11 + 5 unequal charges on the sphere S⁵ with the logarithmic repulsion −ln r

16 classical particles lie on the unit sphere in ℝ⁶: 11 of kind A with charge q = 1 and 5 of kind B with charge q = 3. A pair at chord distance r has the energy qq′ times −ln r. Enclose the lowest total energy E₀.

Bounds are rounded outwards (lower ones down, upper ones up). Unless stated otherwise, gaps come from the printed bounds.

With t = x·y = 1 − r²/2, two unit charges have f(t) = −½ ln(2 − 2t). The zonal polynomials of S⁵ are P₁ = t, P₂ = (6t² − 1)/5, P₃ = (8t³ − 3t)/5, P₄ = (80t⁴ − 48t² + 3)/35, … By the addition theorem, Σ_ij z_i z_j P_k(t_ij) ≥ 0 for any weights z.

First take z = q. Then any h = Σ c_k P_k ≤ f with c₁, c₂, … ≥ 0 gives E₀ ≥ [676c₀ − 56h(1)]/2, as Σq = 26 and Σq² = 56. That is the Delsarte–Yudin problem for M = 169/14 ≈ 12.071 equal particles. If their low multipoles vanished, a particle's partners would have Σ t^j = M⟨t^j⟩ − 1, with the uniform average ⟨t^j⟩, that is −1, 1.0119, −1, −0.2455, … The best h of degree m touches f at the nodes t of their Gauss or Radau rule, with weights w, and proves 28 Σ w f. The table uses the unrounded t and w.
m | t (w) | f(t) | lower bound
1 | −0.090 (11.07) | −0.3898 | −120.85
2 | −1 (1.01), 0.001 (10.06) | −0.6931, −0.3460 | −117.10
3 | −0.988 (1.04), 0.002 (10.04) | −0.6902, −0.3454 | −117.08

A single h touches f at the same t for all pairs, whatever their charges. Instead give pairs of the kinds a and b their own h_ab = c_ab + Σ G_k[a, b] P_k ≤ f. If the matrices G_k are positive semidefinite, each multipole term T_k = ½ Σ_ij q_i q_j G_k[a_i, a_j] P_k(t_ij) is nonnegative, and E is a constant plus Σ_pairs qq′(f − h_ab) + Σ T_k. A certificate of degree 3, checked in interval arithmetic, is
h_AA = −0.30174 + 0.5623 P₁ + 0.2387 P₂ + 0.0971 P₃
h_AB = −0.31225 + 0.5214 P₁ + 0.172 P₂ + 0.0315 P₃
h_BB = −0.32336 + 0.4835 P₁ + 0.124 P₂ + 0.0103 P₃
The G_k pass an exact positivity test, with determinants 1.4×10⁻⁵, 1.5×10⁻⁵, 7.9×10⁻⁶. The constant is qq′c_ab for each pair, less ½q² Σ_k G_k[a, a] for each particle:
E₀ ≥ 55 × (−0.30174) + 165 × (−0.31225) + 90 × (−0.32336) − 5.5 × 0.8981 − 22.5 × 0.6178 = −116.0594.

Semidefinite programs give the best certificates. The middle columns are the dual optimum's nearest shell with at least 0.05 partners, as t (partners), and are uncertified.
degree | A around A | A around B | B around B | lower bound | seconds
1 | 0.008 (10) | −0.078 (11) | −0.172 (4) | −120.58 | 0.04
2 | 0.177 (8.73) | 0.019 (9.82) | −0.161 (4) | −116.667 | 0.07
3 | 0.319 (6.13) | 0.026 (9.91) | −0.16 (3.92) | −116.049 | 0.1
4 | 0.291 (5.95) | 0.04 (10.3) | −0.157 (3.66) | −116.001 | 0.1
7 | 0.291 (5.95) | 0.04 (10.3) | −0.157 (3.66) | −116.001 | 0.2
14 | 0.291 (5.95) | 0.04 (10.3) | −0.157 (3.66) | −116.001 | 0.3

The best of 800 numerical descents has its nearest pairs in these ranges (up to four in a row).
pairs | t (partners) | energy of all such pairs
A around A | 0.5 (0.73), 0.36 (2.18), 0.29 (1.45), 0.18 (1.45) | −16.0180
A around B | 0.11 to −0.01 (9.2), −0.82 (1.6), −0.95 (0.2) | −62.3768
B around B | −0.14 to −0.16 (4) | −37.4367
So −116.001 ≤ E₀ ≤ −115.831. Relative to the correlation energy (the 25.41 saved over random positions), the gap is 4.9% with a single h of degree 3, and with matrices 19% at degree 1, 3.3% at 2, 0.86% at 3, 0.67% at 4, 0.67% at 7 and 0.67% at 14.

From unrounded values, the last gap comes from f − h on AA pairs (33%), T₄ (26%), T₂ (18%), f − h on AB pairs (11%) and other terms, each no larger (12% in all). In the degree-14 certificate, the top eigenvectors of G₁, G₂, …, times the charges, weight a B 2.76, 2.04, 0.75, −0.82 times as much as an A, against the charge ratio 3.